Mean-field theory and entanglement in a compass model in a field on a tree of five sites

Each site has a spin ½ with Pauli matrices X, Y, Z, and a string is a product of these. Is the lowest energy of a product of single-site states also a lower bound on the lowest eigenvalue E₀?
  (a) H = −4X₁X₂ − 4Z₂Z₃ − 2Y₂Y₄ − 4X₄X₅ − X₁ − X₂ − X₃ − X₄ − 2X₅
  (b) H = −2Y₁Y₂ − 2X₂X₃ − Z₂Z₄ − 2X₄X₅ − 2Z₁ − Z₂ − 2Z₃ − Z₄ − 2Z₅

Bounds are rounded outwards (lower ones down, upper ones up). Percentages come from the rounded numbers as printed.

(a) Such a product, with Bloch vectors (xᵢ, yᵢ, zᵢ), has the energy E = −4x₁x₂ − 4z₂z₃ − 2y₂y₄ − 4x₄x₅ − x₁ − x₂ − x₃ − x₄ − 2x₅. Each vector has length at most 1, so with one Lagrange multiplier for each site,
  L = 5x₁² + 7(x₂² + y₂² + z₂²) + 3(x₃² + z₃²) + 5(x₄² + y₄²) + 6x₅² ≤ 26,
and completing the squares gives
  2E + L + 250/57 = (1/3)(3x₃ − 1)² + (1/3)(−4z₂ + 3z₃)² + (5/3)z₂² + (1/5)(−2y₂ + 5y₄)² + (31/5)y₂² + (2/3)(−2x₄ + 3x₅ − 1)² + (7/3)(x₄ − 1)² + (1/5)(5x₁ − 4x₂ − 1)² + (1/95)(19x₂ − 9)².
So every product of single-site states, and every mixture of them, has E ≥ −(26 + 250/57)/2 = −866/57 ≥ −15.1930.

Now allow entanglement, and start from the state with X₁ = X₂ = X₃ = X₄ = X₅ = 1. With c = cos θ and s = sin θ, U = exp(iθG/2) has U†PU = cP + i·sPG if P anticommutes with G. Apply U in turn for
  G = Z₂Y₃, c₁ = 4/5, s₁ = 3/5
  G = Y₂Z₄X₅, c₂ = 40/41, s₂ = −9/41
Only products of the fixed strings have nonzero means in the starting state, so ⟨X₁X₂⟩ = ⟨X₂⟩ = c₁c₂ = 32/41, ⟨Z₂Z₃⟩ = s₁c₂ = 24/41, ⟨Y₂Y₄⟩ = −s₂ = 9/41, ⟨X₄X₅⟩ = ⟨X₄⟩ = c₂ = 40/41, ⟨X₁⟩ = ⟨X₅⟩ = 1, ⟨X₃⟩ = c₁ = 4/5. This gives ⟨H⟩ = −4·(32/41) − 4·(24/41) − 2·(9/41) − 4·(40/41) − 1 − 32/41 − 4/5 − 40/41 − 2 = −3149/205 ≤ −15.3609. That is 1.1% deeper than the bound on products. So mean-field theory gives no lower bound, and every ground state is entangled.

On any set of mutually anticommuting strings P, Σ⟨P⟩² ≤ 1, because the operator Σ⟨P⟩P has the mean Σ⟨P⟩² and squares to that same number. These inequalities can be added with weights. The weighted sets
  1 × {X₁}
  1 × {Z₂Z₃, X₃}
  5 × {X₁X₂, Z₂Z₃, Y₂Y₄}
  1 × {Z₂Z₃, Y₂Y₄, X₂}
  1 × {Y₂Y₄, X₄}
  2 × {X₅}
  4 × {Y₂Y₄, X₄X₅}
add up to 5⟨X₁X₂⟩² + 7⟨Z₂Z₃⟩² + 11⟨Y₂Y₄⟩² + 4⟨X₄X₅⟩² + ⟨X₁⟩² + ⟨X₂⟩² + ⟨X₃⟩² + ⟨X₄⟩² + 2⟨X₅⟩² ≤ 15. By Cauchy–Schwarz, with each squared coupling divided by its coefficient in that sum,
  ⟨H⟩² ≤ 15·(16/5 + 16/7 + 4/11 + 16/4 + 1 + 1 + 1 + 1 + 4/2) = 18306/77,
so all states have ⟨H⟩ ≥ −15.4189.

Hence −15.4189 ≤ E₀ ≤ −15.3609, a gap of 0.38% of the trial energy's depth below the spectrum's mean (at 0). Numerically (uncertified) E₀ ≈ −15.3863, so the lower bound has 56% of the slack.

(b) Here E = −2y₁y₂ − 2x₂x₃ − z₂z₄ − 2x₄x₅ − 2z₁ − z₂ − 2z₃ − z₄ − 2z₅. With
  L = 2(y₁² + z₁²) + 2(x₂² + y₂² + z₂²) + 2(x₃² + z₃²) + 2(x₄² + z₄²) + 2(x₅² + z₅²) ≤ 10,
we have
  2E + L + 8 = 2(x₂ − x₃)² + 2(x₄ − x₅)² + 2(y₁ − y₂)² + 2(z₁ − 1)² + 2(z₃ − 1)² + 2(z₅ − 1)² + (1/2)(2z₂ − z₄ − 1)² + (3/2)(z₄ − 1)².
So every product of single-site states has E ≥ −(10 + 8)/2 = −9.

Now allow entanglement, and take these blocks side by side (unnormalized, with Z = 1 on ↑):
  4|↑↑↑⟩ + |↑↓↓⟩ − |↓↓↑⟩ on sites 1, 2 and 3, with ⟨Z₁⟩ = ⟨Z₃⟩ = 8/9, ⟨Z₂⟩ = 7/9, ⟨Y₁Y₂⟩ = ⟨X₂X₃⟩ = 4/9
  4|↑↑⟩ + |↓↓⟩ on sites 4 and 5, with ⟨Z₄⟩ = ⟨Z₅⟩ = 15/17, ⟨X₄X₅⟩ = 8/17
A term's mean is the product of its parts' means in the blocks. This gives ⟨H⟩ = −2·(4/9) − 2·(4/9) − (7/9)·(15/17) − 2·(8/17) − 2·(8/9) − 7/9 − 2·(8/9) − 15/17 − 2·(15/17) = −1589/153 ≤ −10.3856. That is 15% deeper than the bound on products, so the ground state is entangled.

The weighted sets
  2 × {Y₁Y₂, Z₁}
  1 × {Y₁Y₂, X₂X₃, Z₂}
  2 × {X₂X₃, Z₃}
  1 × {Y₁Y₂, X₂X₃, Z₂Z₄}
  1 × {X₄X₅, Z₄}
  2 × {X₄X₅, Z₅}
add up to 4⟨Y₁Y₂⟩² + 4⟨X₂X₃⟩² + ⟨Z₂Z₄⟩² + 3⟨X₄X₅⟩² + 2⟨Z₁⟩² + ⟨Z₂⟩² + 2⟨Z₃⟩² + ⟨Z₄⟩² + 2⟨Z₅⟩² ≤ 9. By Cauchy–Schwarz,
  ⟨H⟩² ≤ 9·(4/4 + 4/4 + 1 + 4/3 + 4/2 + 1 + 4/2 + 1 + 4/2) = 111,
so all states have ⟨H⟩ ≥ −√111 ≥ −10.5357.

Hence −10.5357 ≤ E₀ ≤ −10.3856, a gap of 1.4% of the trial energy's depth below the spectrum's mean (at 0). Numerically E₀ ≈ −10.3967, so the lower bound has 93% of the slack.